TM gap above band 4 of a rectangular photonic crystal of round rods, with plane group p2gg

Light in the plane of an infinite crystal obeys −∇²E = (2πν)² εE, for the field perpendicular to the plane, where ν is 1 over the vacuum wavelength. The cell is spanned by perpendicular vectors of lengths 1 and 1.25. With centres in fractional coordinates, ε = 16 in discs of radius 0.15 centred at (0.2, 0.3), (0.3, 0.8), (0.7, 0.2) and (0.8, 0.7); and ε = 1 elsewhere. Bound max ν₄(k) and min ν₅(k) over the Brillouin zone.

Bounds, including that on |k|, are rounded outwards (lower ones down, upper ones up). So are the percentages that bound gap/midgap, which come from the printed bounds on ν.

Wave vectors are listed in the reciprocal basis, so exp(2πi G·r) is periodic for integers G = (h, j), and |G|² = h² + 0.64j². The discs fill f = 4×π×0.15²/1.25 ≈ 0.2262 of the cell. So ε has mean 4.393 and Fourier coefficients 15 × f F S, where F = 2J₁(x)/x at x = 2π|G| × radius, and S is the mean of exp(−2πi G·r) over the centres. These are the first few, with each entry calculated from unrounded values:

G | G² | x | F | S | coefficient
(0, 1) | 0.64 | 0.75 | 0.931 | 0 | 0
(1, 0) | 1 | 0.94 | 0.893 | 0 | 0
(1, 1) | 1.64 | 1.21 | 0.829 | −0.095 | −0.268
(0, 2) | 2.56 | 1.51 | 0.741 | −0.809 | −2.035
(1, 2) | 3.56 | 1.78 | 0.654 | 0.559 | 1.240
(2, 0) | 4 | 1.88 | 0.617 | −0.809 | −1.694
(2, 1) | 4.64 | 2.03 | 0.566 | −0.559 | −1.074

Write [g] for a function's matrix in the kept plane waves. Ritz's method, with [ε], gives upper bounds. By Cauchy–Schwarz, multiplication by a positive g is at least the operator that is [1/g]⁻¹ on those waves and 0 on the rest. Apply that to g = c − ε, with a constant c > 16. The omitted waves then decouple and see ε = c. So replacing [ε] by c − [1/g]⁻¹ gives lower bounds, so long as each omitted wave has |k + G|² ≥ cν².

Symmetry and time reversal leave 1/4 of the zone, a quadrilateral with corners Γ = (0, 0), Y = (0, 1/2), X = (1/2, 0) and S = (1/2, 1/2). There |k| ≤ 0.6404, so c = (least omitted |G| − 0.6404)²/0.64², rounded down, serves up to ν = 0.64. Where a coarse search puts the edges:

waves | next G² | c | ν₄ at (0, 1/4) | ν₅ at (1/8, 0) | time
15 | 4 | 4.51 | ≤ 0.381, no lower bound | ≤ 0.608, no lower bound | 4 ms
47 | 11.56 | 18.5 | [0.335, 0.366] | [0.453, 0.549] | 9 ms
133 | 35.24 | 68.4 | [0.3616, 0.3644] | [0.5269, 0.5345] | 30 ms
353 | 89.96 | 190 | [0.36361, 0.36413] | [0.5319, 0.5335] | 0.3 s

With 353 waves, the symmetry points and corners have:

k | vacuum ν² | ν₄ | ν₅
Γ | 0, 16/25 (×2), 1 (×2) | [0.360, 0.361] | [0.532, 0.534]
Y | 4/25 (×2), 29/25 (×4) | [0.360, 0.361] | [0.572, 0.575]
X | 1/4 (×2), 0.89 (×4) | [0.330, 0.331] | [0.560, 0.562]
S | 0.41 (×4), 1.69 (×4) | [0.280, 0.282] | [0.597, 0.599]

The quadratic form is convex in k. So on a triangle, the top Ritz value in the centre's four lowest states is greatest at a corner, and bounds ν₄ from above. Five triangles give ν₄ ≤ 0.3847:

corners | its ν there
Γ, Y, (1/4, 1/4) | 0.3743, 0.3745, 0.3622
Γ, X, (1/4, 1/4) | 0.3847, 0.3508, 0.3579
(1/4, 1/4), Y, (1/4, 1/2) | 0.3547, 0.3787, 0.3413
(1/4, 1/4), (1/4, 1/2), S | 0.3617, 0.3400, 0.2909
(1/4, 1/4), X, S | 0.3580, 0.3575, 0.2990

For ν₅, take the lower-bound form, replace it by its tangent in k at the centre, and add a large penalty, of rank four, on its own four lowest states there. The least eigenvalue is then at most ν₅², and concave in k, so it's least at a corner. Five triangles give ν₅ ≥ 0.5106:

corners | its ν there
Γ, (0, 1/4), (1/4, 1/4) | 0.5195, 0.5487, 0.5409
Γ, X, (1/4, 1/4) | 0.5106, 0.5378, 0.5431
(0, 1/4), Y, (1/4, 1/4) | 0.5492, 0.5648, 0.5435
(1/4, 1/4), Y, S | 0.5463, 0.5456, 0.5788
(1/4, 1/4), X, S | 0.5443, 0.5383, 0.5837

Now bisect the worst cell repeatedly, each half keeping its parent's bound if that is better.

triangles | max ν₄ ≤ | min ν₅ ≥ | gap/midgap ≥ | time
2 + 2 | 0.4058 | 0.4855 | 17.8% | 0.2 s
5 + 5 | 0.3847 | 0.5106 | 28.1% | 0.5 s
20 + 20 | 0.3659 | 0.5307 | 36.7% | 2.2 s
80 + 80 | 0.3643 | 0.5319 | 37.4% | 9.7 s

So 0.3643 < ν < 0.5319 has no TM mode. Conversely ν₄ ≥ 0.36361 at (0, 1/4) and ν₅ ≤ 0.5335 at (1/8, 0), which encloses both edges and limits the ratio to 37.9%. Before rounding, the cutoff's uncertainty in those two levels makes up 94% of the enclosures' combined width. The Ritz states of ν₄ at (0, 1/4) and ν₅ at Γ hold 97% and 77% of their electric energy where ε = 16.

TE modes fill this gap: band 2 runs from below 0.32 at Y to above 0.535 at Γ.

With 147 waves and other sizes:

radius | max ν₄ | min ν₅
0.12 | [0.403, 0.411] | [0.632, 0.645]
0.14 | [0.372, 0.378] | [0.556, 0.569]
0.16 | [0.349, 0.354] | [0.492, 0.504]
0.18 | [0.332, 0.336] | [0.439, 0.449]

Raising ε anywhere lowers every frequency, so 0.411 < ν < 0.439 stays free of TM modes even if each radius errs independently by up to 0.03.